Casimir bounds for Cu₁₀ as a triangulated polyhedron with 10 vertices

All 10 sites are Cu²⁺ (s = 1/2). H = Σ J Sᵢ·Sⱼ over 24 bonds (model values, cm⁻¹):
J = 60 on 1–2, 1–5, 1–6, 2–6, 2–9, 3–5, 3–9, 4–5, 4–9, 5–6, 5–7, 5–8, 6–7, 6–9, 6–10, 7–10, 8–9, 9–10
J = −20 on 1–3, 2–3, 3–4, 4–8, 7–8, 8–10
Bound E₀, the lowest of its 1024 energies, by splitting H into solvable pieces.

Bounds are rounded outwards (lower ones down, upper ones up). Gaps, the slack and its shares come from the printed numbers.

If H is a sum of pieces, E₀ is at least the sum of their lowest eigenvalues. S(A) sums the spins on the sites A, so S(A)² = Σ s(s+1) + 2Σ Sᵢ·Sⱼ. Two such spins of sizes a and b, coupled to c (written a ⊗ b → c), have S(A)·S(B) = [c(c+1) − a(a+1) − b(b+1)]/2. Images are under the 4 symmetries generated by (1 2)(5 9)(7 10) and (1 7)(2 10)(3 8).

Minimizing each bond, E₀ ≥ −18×60×(1/2)×(1/2 + 1) − 6×20×(1/2)×(1/2) = −840. That would need S₅·S(1,3,4,6,7,8) = −6×0.75 = −4.5, below its minimum −2.

A star is a site with some of its neighbours. A linear program shares the couplings among stars:
  60 S₅·S(1,3,4,6,7,8) ≥ −60×(1/2)×(3 + 1) = −120; likewise S₉·S(2,3,4,6,8,10)
  30 S₆·S(1,2,7,10) ≥ −30×(1/2)×(2 + 1) = −45
  30 S₁·S(2,6) ≥ −30×(1/2)×(1 + 1) = −30; likewise S₂·S(1,6), S₇·S(6,10) and S₁₀·S(6,7)
  −20 S₁·S₃ ≥ −20×(1/2)×(1/2) = −5; likewise S₂·S₃, S₇·S₈ and S₈·S₁₀
  −20 S₃·S₄ ≥ −20×(1/2)×(1/2) = −5; likewise S₄·S₈
Pairs in several pieces get their full J: 2×30 = 60 on 1–2, 1–6 (and pairs equivalent by symmetry). So E₀ ≥ −2×120 − 45 − 4×30 − 4×5 − 2×5 = −435. No weights do better: ⟨Sᵢ·Sⱼ⟩ = −0.625 on 1–2, 7–10; 0.25 on 1–3, 2–3, 3–4, 4–8, 7–8, 8–10; −0.25 on 1–5, 2–9, 4–5, 4–9, 5–6, 5–7, 6–9, 9–10; −0.375 on 1–6, 2–6, 6–7, 6–10; −0.5 on 3–5, 3–9, 5–8, 8–9 obeys all such inequalities at this energy. But it makes S(1,2,6)² = 2.25 + 2×(−0.625 − 2×0.375) = −0.5, below its minimum 0.75.

Adding triangles:
  60 S₅·S(1,3,4,6,7,8) ≥ −60×(1/2)×(3 + 1) = −120; likewise S₉·S(2,3,4,6,8,10)
  30 S(1,2,6)² ≥ 30×(1/2)×(3/2) = 22.5; likewise S(6,7,10)²
  −20 S₁·S₃ ≥ −20×(1/2)×(1/2) = −5; likewise S₂·S₃, S₇·S₈ and S₈·S₁₀
  −20 S₃·S₄ ≥ −20×(1/2)×(1/2) = −5; likewise S₄·S₈
Subtract the squares' s(s+1) terms, 180×0.75 = 135. So E₀ ≥ −2×120 + 2×22.5 − 4×5 − 2×5 − 135 = −360. Bicliques such as S(3,6)·S(1,2,5,9) gain nothing.

S(A)², S(B)² and S(A)·S(B) commute, so mixed pieces are solvable too, bonded or not:
  60 S₅·S(1,3,4,6,7,8) + 5 S(1,3,4,6,7,8)² is least at 1/2 ⊗ 3 → 5/2: 60×(−2) + 5×12 = −60 [2 images]
  −20 S₃·S(1,2,6) + 23 S(1,2,6)² is least at 1/2 ⊗ 1/2 → 1: −20×0.25 + 23×0.75 = 12.25 [2 images]
  −10 S₄·S(1,2,6) + 2 S(1,2,6)² is least at 1/2 ⊗ 1/2 → 1: −10×0.25 + 2×0.75 = −1 [2 images]
  −10 S₃·S(1,2) + 2.5 S(1,2)² is least at 1/2 ⊗ 1 → 3/2: −10×0.5 + 2.5×2 = 0 [2 images]
  −10 S₃·S(7,10) + 2.5 S(7,10)² is least at 1/2 ⊗ 1 → 3/2: −10×0.5 + 2.5×2 = 0 [2 images]
  −10 S₁·S₇ ≥ −10×(1/2)×(1/2) = −2.5; likewise S₂·S₁₀
  −40 S₃·S₄ ≥ −40×(1/2)×(1/2) = −10; likewise S₄·S₈
  −20 S₃·S₈ ≥ −20×(1/2)×(1/2) = −5
Pairs in several pieces get their full J: 46 + 2×5 + 4 = 60 on 1–2; 10 − 10 − 20 = −20 on 1–3; 10 − 10 = 0 on 1–4, 1–7, 1–8; 46 + 10 + 4 = 60 on 1–6; 2×10 − 40 = −20 on 3–4; 2×10 − 20 = 0 on 3–6, 3–8; 2×10 − 2×10 = 0 on 4–6 (and pairs equivalent by symmetry). Subtract the squares' s(s+1) terms, 230×0.75 = 172.5. So E₀ ≥ −2×60 + 2×12.25 − 2×1 − 2×2.5 − 2×10 − 5 − 172.5 = −300.

Any state's mean energy bounds E₀ from above. A collinear state with 5, 6, 9 down frustrates 1–2, 5–6, 6–9, 7–10 and gives −14×15 − 6×5 + 4×15 = −180. In a coupled state Sᵢ acts as gᵢS(A) (projection theorem), with g = 1 at first. Joining A to B adds the energy K times the product S(A)·S(B), where K = Σ J gᵢgⱼ over the bonds between them:
  Align S(3,4,6,8) to 2: g = 1/4, inner bonds −2×20×0.25 = −10.
  Align S(5,9) to 1: g = 1/2.
  S₁ with S₂, 1/2 ⊗ 1/2 → 0: product (0 − 0.75 − 0.75)/2 = −0.75, K = 60, energy −45.
  S₇ with S₁₀, 1/2 ⊗ 1/2 → 0: product (0 − 0.75 − 0.75)/2 = −0.75, K = 60, energy −45.
  S(3,4,6,8) with S(5,9), 2 ⊗ 1 → 1: product (2 − 6 − 2)/2 = −3, K = 8×60×(1/4)×(1/2) = 60, energy −180.
So E₀ ≤ −10 − 2×45 − 180 = −280, with S = 1 carried by S(3,4,5,6,8,9).

method | certified E₀ | relative gap to −289.30
24 bonds | ≥ −840.00 | 190%
+ 278 stars | ≥ −435.00 | 50%
+ 16 triangles | ≥ −360.00 | 24%
+ 52 bicliques | ≥ −360.00 | 24%
15 pieces as above | ≥ −300.00 | 3.7%
best mixed pieces found (0.5 s) | ≥ −299.94 | 3.7%
SDP, ⟨O†O⟩ ≥ 0 for O linear in the spins (17 moments, <0.1 s) | ≥ −541.18 | 87%
SDP, O quadratic (195 moments, 0.2 s) | ≥ −293.05 | 1.3%
collinear | ≤ −180.00 | 38%
coupled | ≤ −280.00 | 3.2%
diagonalization (blocks ≤ 90, <0.1 s) | −289.31 to −289.30 | 0

Uncertified ⟨Sᵢ·Sⱼ⟩, averaged over images, in the ground state (coupled state in brackets): −0.720 (−0.750) on 1–2, −0.008 (0.000) on 1–3, −0.083 (0.000) on 1–5, −0.012 (0.000) on 1–6, 0.250 (0.250) on 3–4, −0.353 (−0.375) on 3–5, −0.354 (−0.375) on 4–5, −0.361 (−0.375) on 5–6. The last split's slack, −289.3 + 300 = 10.7, divides among its pieces by how far their means in that state (from unrounded correlations) exceed their minima:
piece | mean | minimum | share with images
−10 S₁·S₇ | −0.46 | −2.5 | 38%
60 S₅·S(1,3,4,6,7,8) + 5 S(1,3,4,6,7,8)² | −58.11 | −60 | 35%
−20 S₃·S(1,2,6) + 23 S(1,2,6)² | 12.82 | 12.25 | 11%
−10 S₃·S(7,10) + 2.5 S(7,10)² | 0.33 | 0 | 6%
−10 S₃·S(1,2) + 2.5 S(1,2)² | 0.30 | 0 | 6%
−10 S₄·S(1,2,6) + 2 S(1,2,6)² | −0.78 | −1 | 4%
−40 S₃·S₄ | −9.995 | −10 | <0.5%
−20 S₃·S₈ | −4.997 | −5 | <0.5%

Diagonalization finds S = 1 for the ground state. It puts other total spins, led by 2, above −273.73, so at least 15.57 cm⁻¹ higher.